Lowest level of a polyomino of 19 squares with repulsive and attractive walls

· A B C D · ·
· E F G H · ·
· I J K L M N
O P Q R · · ·
· S · · · · ·

In the union of these 19 unit squares, a particle has the energy ∫|∇ψ|² + ∮αψ², so that ∂ψ/∂n + αψ = 0 on the boundary. Here α = −1 along the bottom of S and the right of N; and α = 1 on every other wall. Bound the lowest eigenvalue λ, in the continuum, and decide its sign. How does λ respond to a change of one wall?

Bounds are rounded outwards (lower ones down, upper ones up). Gaps come from the printed numbers.

A constant ψ gives λ ≤ (1×22 − 1×2)/19 = 20/19. Along a straight run of squares, the energy per unit probability is at least the lowest level of an interval with the same length and end coefficients.

direction | runs | length | α at the ends | level ≥
along x | ABCD, EFGH, OPQR | 4 | 1, 1 | 0.289
along x | IJKLMN | 6 | −1, 1 | −1
along x | S | 1 | 1, 1 | 1.707
along y | AEIPS | 5 | −1, 1 | −1
along y | BFJQ, CGKR | 4 | 1, 1 | 0.289
along y | DHL | 3 | 1, 1 | 0.434
along y | M, N, O | 1 | 1, 1 | 1.707

No square's two runs are cheaper than I's, so slicing gives λ ≥ −2.

From above, try a piecewise bilinear ψ with these corner values:

 ·  5  9 10  8  5  ·  ·
 ·  9 16 18 15  8  ·  ·
 · 10 18 20 16  8  3  6
 3  9 16 17 11  6  3  5
 3  8 10  9  5  ·  ·  ·
 · 16 15  ·  ·  ·  ·  ·

Summed over A to S, ∫|∇ψ|² = (372 + 352 + 376 + 316 + 352 + 48 + 88 + 340 + 352 + 52 + 250 + 336 + 106 + 40 + 184 + 220 + 298 + 448 + 264)/6 = 799 and ∫ψ² = (3606 + 6496 + 6040 + 3070 + 6496 + 11688 + 10756 + 5140 + 6496 + 11368 + 9340 + 3948 + 952 + 670 + 1282 + 4264 + 6232 + 4192 + 5532)/36 = 2988. The integral of ψ² is 812/3 where α = −1 and 4091/3 where α = 1. So λ ≤ 473/747 ≤ 0.6332.

Hersch's method gives each shared edge its own number p, and adds p∫ψ² over that edge to the energy on one side and −p∫ψ² on the other, which changes nothing in total. Each square then separates into intervals with these Robin coefficients at their ends (α at walls), and λ is at least the lowest square's level. The table gives each interval's two coefficients and its ground state, with rounded constants and coordinates measured within the square, and adds up the exact levels, each rounded down.

square | x ends: ground state | y ends: ground state | level ≥
A | (1, −0.295): sin(0.575x + 0.52) | (−0.375, 1): sin(0.454(1−y) + 0.43) | 0.330 + 0.206 = 0.536
B | (0.295, 0.031): cos(0.549x − 0.49) | (−0.356, 1): sin(0.486(1−y) + 0.45) | 0.301 + 0.236 = 0.537
C | (−0.031, 0.345): cos(0.524x + 0.059) | (−0.339, 1): sin(0.513(1−y) + 0.47) | 0.274 + 0.263 = 0.537
D | (−0.345, 1): sin(0.504(1−x) + 0.47) | (−0.325, 1): sin(0.534(1−y) + 0.49) | 0.253 + 0.284 = 0.537
E | (1, −0.27): sin(0.607x + 0.55) | (−0.14, 0.375): cos(0.411y + 0.33) | 0.368 + 0.169 = 0.537
F | (0.27, 0.066): cos(0.563x − 0.45) | (−0.086, 0.356): cos(0.468y + 0.18) | 0.317 + 0.219 = 0.536
G | (−0.066, 0.351): cos(0.489x + 0.13) | (−0.005, 0.339): cos(0.546y + 0.0092) | 0.238 + 0.298 = 0.536
H | (−0.351, 1): sin(0.494(1−x) + 0.46) | (0, 0.325): cos(0.541y) | 0.244 + 0.292 = 0.536
I | (1, −0.206): cos(0.680x − 0.97) | (−0.055, 0.14): cos(0.274y + 0.20) | 0.461 + 0.075 = 0.536
J | (0.206, 0.183): cos(0.614x − 0.32) | (0.077, 0.086): cos(0.401y − 0.19) | 0.376 + 0.160 = 0.536
K | (−0.183, 0.483): cos(0.438x + 0.40) | (0.384, 0.005): cos(0.587y − 0.58) | 0.192 + 0.345 = 0.537
L | (−0.483, 0.536): sinh(0.450(1−x) + 1.2) | (1, 0): cos(0.860(1−y)) | −0.203 + 0.740 = 0.537
M | (−0.536, −0.531): cosh(1.08(1−x) − 0.54) | (1, 1): cos(1.31y − 0.65) | −1.169 + 1.707 = 0.538
N | (0.531, −1): cosh(1.08x + 0.54) | (1, 1): cos(1.31y − 0.65) | −1.171 + 1.707 = 0.536
O | (1, −1.072): cosh(1.08x + 1.6) | (1, 1): cos(1.31y − 0.65) | −1.171 + 1.707 = 0.536
P | (1.072, 0.301): cos(1.06x − 0.79) | (−0.531, 0.055): cosh(0.772(1−y) + 0.071) | 1.133 − 0.597 = 0.536
Q | (−0.301, 0.285): cosh(0.320(1−x) + 1.4) | (1, −0.077): cos(0.800y − 0.90) | −0.103 + 0.640 = 0.537
R | (−0.285, 1): sin(0.588(1−x) + 0.53) | (1, −0.384): sin(0.438y + 0.41) | 0.345 + 0.192 = 0.537
S | (1, 1): cos(1.31x − 0.65) | (−1, 0.531): cosh(1.08(1−y) + 0.54) | 1.707 − 1.171 = 0.536

Hence λ ≥ 0.536, set by A, F, G, H, I, J, N, O, P and S. Subdividing tightens this. Each row below uses the optimal p on its grid for the lower bound, and Rayleigh–Ritz with piecewise biquadratic functions for the upper one. The best trial state's kinetic energy is 0.475. Graded parts grow as 1:3:5:… from both ends.

parts per side | numbers p | functions | lower | upper | gap/kinetic energy | time
1 | 26 | 101 | 0.537 | 0.551 | 2.9% | 7 ms
2 equal | 128 | 353 | 0.5440 | 0.5495 | 1.2% | 10 ms
4 graded | 560 | 1313 | 0.5473 | 0.5489 | 0.34% | 40 ms
8 graded | 2336 | 5057 | 0.54834 | 0.54875 | 0.086% | 0.1 s
16 graded | 9536 | 19841 | 0.54863 | 0.54874 | 0.023% | 0.6 s

The attraction is too weak to pull λ below zero, which the printed certificate is the first to prove.

With a single wall changed, the same two methods give these enclosures of λ, for seven of the 14 walls.

wall | α | lower | upper
right of N | −1 → 0 | 0.5556 | 0.5559
bottom of S | −1 → 0 | 0.6040 | 0.6041
right of R | 1 → 0 | 0.5215 | 0.5217
bottom of LMN | 1 → 0 | −0.2545 | −0.2544
bottom of O | 1 → 0 | 0.5228 | 0.5231
left of O | 1 → 0 | 0.5388 | 0.5391
bottom of QR | 1 → 0 | 0.4516 | 0.4519